Certified bond orders and spin correlations of a C₁₂H₁₂ non-Kekulé diradical with one square in the Hubbard model

The molecule is C₁₂H₁₂, with the SMILES [CH2]C(=C)C(=C)C(=C)C1=CC([CH2])=C1. Its 12 carbons, numbered in that order, have one π orbital each, and the 12 bonds are 1–2–3, 4–5, 6–7, 8–9–10–11, 2–4, 4–6, 6–8, 8–12 and 10–12. The Hamiltonian is H = −t Σ hᵢⱼ + U Σ nᵢ↑nᵢ↓, where hᵢⱼ = Σσ (c†ᵢσ cⱼσ + h.c.) hops along a bond. Here t = 1 and U = 6, so energies are in units of t.

Consider the lowest state of this finite lattice model with 12 π electrons and total spin S = Sᶻ = 0, or the equal mixture if there are several. We bound its expectation values of 11 local operators X, such as h₄₅, n₁↑n₁↓ and S₄·S₅. A bond's order is ⟨hᵢⱼ⟩/2.

Bounds are rounded outwards (lower ones down, upper ones up, after a tiny safety margin that can shift even round values). Ratios and percentages come from the printed numbers.

The Hückel levels are ±2.363, ±1.978, ±1.335, ±0.723, ±0.443 and 0 (twice), so 12 free electrons leave an open shell, with two in the two orbitals at 0. A Lanczos vector of spin 0 over 853,776 determinants shows that the lowest singlet has ⟨H⟩ ≤ −4.7481, against −3.8114 for the best determinant found, a correlation energy of 0.9367. So that singlet's ⟨X⟩ lies between the least and greatest values over all moments that obey its ceiling on ⟨H⟩, make ⟨A†B⟩ a positive semidefinite matrix, and have ⟨A†Z⟩ = 0 for Z = Σnᵢ − 12 and the total Sᶻ and S⁺. They are also invariant under spin rotations, particle–hole conjugation and the four permutations of the atoms that preserve H. A and B run over 1, cᵢσ, nᵢ, nᵢ↑nᵢ↓, cᵢ↑cᵢ↓ and the spins Sᵢ and the families below, together with adjoints, spin-rotated images and i ↔ j.

level | added | moments | ⟨H⟩ ≥ | room under the ceiling | room/correlation energy | seconds for all X
1 | nᵢ↓cᵢ↑ on the 12 atoms | 290 | −6.0381 | 1.2900 | 138% | 1.9
2 | Sᶻᵢcⱼ↑ + S⁻ᵢcⱼ↓ on the 12 bonds; Sᶻᵢcₖ↑ + S⁻ᵢcₖ↓ on the 15 pairs i, k two bonds apart | 961 | −4.9157 | 0.1676 | 18% | 14
3 | nᵢcⱼ↑ on the 12 bonds; c†ᵢσ cⱼσ′ and cᵢσ cⱼσ′ on the 12 bonds; three-site density matrices, ρ ⪰ 0 on the 17 connected triples | 1887 | −4.8816 | 0.1335 | 14% | 98
4 | stationarity conditions, ⟨[H, A†B]⟩ = 0, true of any eigenstate, for A and B of the form cᵢ↑ or nᵢ↓cᵢ↑ | 1939 | −4.8740 | 0.1259 | 13% | 120

Each end of each interval on ⟨X⟩ has its own verified certificate.

X | level 1 | level 2 | level 3 | level 4 | symmetry-averaged trial state
h₁₂ | [−0.13, 1.41] | [0.45, 1.08] | [0.494, 1.048] | [0.631, 0.839] | 0.795
h₂₄ | [−0.65, 1.75] | [0.10, 1.10] | [0.143, 1.021] | [0.227, 0.879] | 0.513
h₄₅ | [−0.62, 1.92] | [0.37, 1.43] | [0.447, 1.392] | [0.609, 1.109] | 0.974
h₄₆ | [−0.65, 1.77] | [0.12, 1.12] | [0.170, 1.059] | [0.240, 0.915] | 0.530
h₆₇ | [−0.62, 1.91] | [0.34, 1.41] | [0.403, 1.364] | [0.542, 1.097] | 0.956
h₄₅ − h₂₄ | [−1.78, 2.04] | [−0.50, 1.13] | [−0.379, 1.068] | [−0.178, 0.831] | 0.461
n₁↑n₁↓ | [−0.001, 0.153] | [0.010, 0.069] | [0.0121, 0.0644] | [0.0253, 0.0436] | 0.0322
n₂↑n₂↓ | [0.00, 0.33] | [0.031, 0.135] | [0.035, 0.129] | [0.064, 0.097] | 0.074
S₁·S₃ | [−0.76, 0.76] | [−0.39, 0.25] | [−0.139, 0.239] | [−0.121, 0.226] | 0.219
S₂·S₄ | [−0.74, 0.74] | [−0.47, 0.11] | [−0.436, 0.085] | [−0.419, 0.077] | −0.160
S₄·S₅ | [−0.75, 0.75] | [−0.69, −0.16] | [−0.674, −0.226] | [−0.649, −0.250] | −0.542

No level proves that bond 4–5 has a higher order than 2–4 or that the spins on atoms 1 and 3 are ferromagnetically correlated, as in the trial state. Subtracting level 4's intervals of h₄₅ and h₂₄ would give [−0.270, 0.882], 1.14 times as wide as bounding the difference itself. Stationarity narrows the intervals by 5% for S₂·S₄ up to 65% for n₁↑n₁↓.

A worse trial state raises the ceiling. At level 3 the interval for h₂₄ then grows like this:

ceiling raised by | room | interval | width/√room
0 | 0.1335 | [0.143, 1.021] | 2.4
0.1 | 0.2335 | [0.022, 1.167] | 2.4
0.4 | 0.5335 | [−0.225, 1.452] | 2.3
2 | 2.1335 | [−1.005, 1.963] | 2.0

From the first row to the third, the width goes as the room to the power 0.47, near the ½ expected if the least energy at fixed ⟨X⟩ is quadratic in ⟨X⟩.